Free energy of a mixed-spin Heisenberg cluster on a ring of 6

Quantum spins a, c, e of size 3/2 and b, d, f of size 1/2 have H = ΣJ S·S′ = a·b + a·f + b·c + c·d + d·e + e·f. With ħ and Boltzmann's constant 1, bound F = −T ln Z at T = 1.

Bounds are rounded outwards (lower ones down, upper ones up), and the gaps between them come from the printed numbers.

There are 4³ × 2³ = 512 states. With X = S(S + 1) = 15/4 and 3/4, the means mₙ of Hⁿ over them are m₁ = 0, m₂ = ΣJ²XX′/3 = (6×(3/4)×(15/4))/3 = 45/8 and, with no triangles, m₃ = −ΣJ³XX′/6 = −(6×(3/4)×(15/4))/6 = −45/16. Exact integer traces give the next ones as 2475/32, −3735/32, 49995/32, −273735/64.

Adding angular momenta, b·(a + c) ≥ −2, f·(a + e) ≥ −2 and d·(c + e) ≥ −2, so H ≥ −6. Parallel spins give the ceiling 9/2.

Z/512 is the mean over the spectrum of φ(x) = exp(−x), whose derivatives alternate in sign. A Gauss, Radau or Lobatto rule replaces the spectrum by a few weighted nodes with the same first K moments. It fixes none, one or both of those two ends as nodes, and the others are the roots of an orthogonal polynomial. By Hermite's remainder it overestimates Z if it has a node at −6, and otherwise underestimates it.
K = 2: Radau gives (5/37) φ(−6) + (32/37) φ(15/16) ≈ 54.52 + 0.34, so F ≥ −10.244.
   Radau gives (18/23) φ(−5/4) + (5/23) φ(9/2) ≈ 2.732 + 0.002, so F ≤ −7.244.
K = 3: Lobatto gives (225/3052) φ(−6) + 0.7822 φ(−5/19) + (365/2534) φ(9/2) ≈ 29.74 + 1.02 + 0.002, so F ≥ −9.665.
   Gauss, from the roots of 8x² + 4x − 45, gives 0.4476 φ((−1 − √91)/4) + 0.5524 φ((−1 + √91)/4) ≈ 6.240 + 0.065, so F ≤ −8.079.
K = 4: Radau, from the roots of 146x² − 179x − 585, gives (63/1532) φ(−6) + 0.56090 φ(−1.4805) + 0.3980 φ(2.706) ≈ 16.59 + 2.47 + 0.03, so F ≥ −9.188.
   Radau, from the roots of 5x² + 13x − 15, gives 0.27594 φ((−13 − √469)/10) + 0.6334 φ((−13 + √469)/10) + (35/386) φ(9/2) ≈ 8.829 + 0.267 + 0.001, so F ≤ −8.446.
K = 5: Lobatto, from the roots of 696x² + 491x − 2435, gives 0.0283445 φ(−6) + 0.40265 φ(−2.256) + 0.50250 φ(1.551) + 0.066505 φ(9/2) ≈ 11.43 + 3.84 + 0.11 + 0.0007, so F ≥ −8.972.
   Gauss, from the roots of 168x³ + 236x² − 2192x − 855, gives 0.15558 φ(−4.2143) + 0.5709 φ(−0.3788) + 0.2735 φ(3.188) ≈ 10.524 + 0.834 + 0.011, so F ≤ −8.669.
K = 6: Radau, from the roots of 8264x³ − 10736x² − 80430x + 47475, gives 0.022028 φ(−6) + 0.286724 φ(−2.84003) + 0.5066 φ(0.5661) + 0.1846 φ(3.573) ≈ 8.887 + 4.908 + 0.288 + 0.005, so F ≥ −8.884.
   Radau, from the roots of x³ + 4.1614x² − 5.8804x − 13.359, gives 0.088288 φ(−4.807) + 0.45647 φ(−1.375) + 0.40187 φ(2.021) + 0.053375 φ(9/2) ≈ 10.80 + 1.81 + 0.05 + 0.0006, so F ≤ −8.776.

Twenty traces took 0.06 s. Gaps are relative to −T ln 512 − F, which is 2.60 at the last row's midpoint, and some odd K are skipped.
K | F ≥ | F ≤ | gap
6 | −8.884 | −8.776 | 4.2%
7 | −8.852 | −8.818 | 1.3%
8 | −8.8409 | −8.8315 | 0.36%
9 | −8.8370 | −8.8346 | 0.092%
10 | −8.83617 | −8.83562 | 0.021%
12 | −8.835896 | −8.835873 | 0.00088%
14 | −8.83588491 | −8.83588424 | 2.6×10⁻⁵%
For the lower bound at K = 6, the bond-by-bond floor −15/2 gives −9.019, and the floor −5.92 from a certified diagonalization gives −8.878.

The susceptibility has χT = tr M²e^(−H/T)/Z, with M = ΣSᶻ. The same rules bound that trace, on the spectrum weighted by M², and it is divided by the opposite bound on Z. The mean of M² over all states is ΣX/3 = 9/2, that of M²H is (2/9)ΣJXX′ = 15/4, and higher powers of H give 465/16, 345/8, 27045/64, 64125/128. With K = 12:
T | F ≥ | F ≤ | χT ≥ | χT ≤
4 | −25.674 | −25.673 | 3.696 | 3.697
2 | −13.902 | −13.901 | 3.200 | 3.201
1 | −8.836 | −8.835 | 2.978 | 2.979
1/2 | −7.044 | −7.039 | 3.42 | 3.47
1/4 | −6.44 | −6.39 | 3.35 | 4.58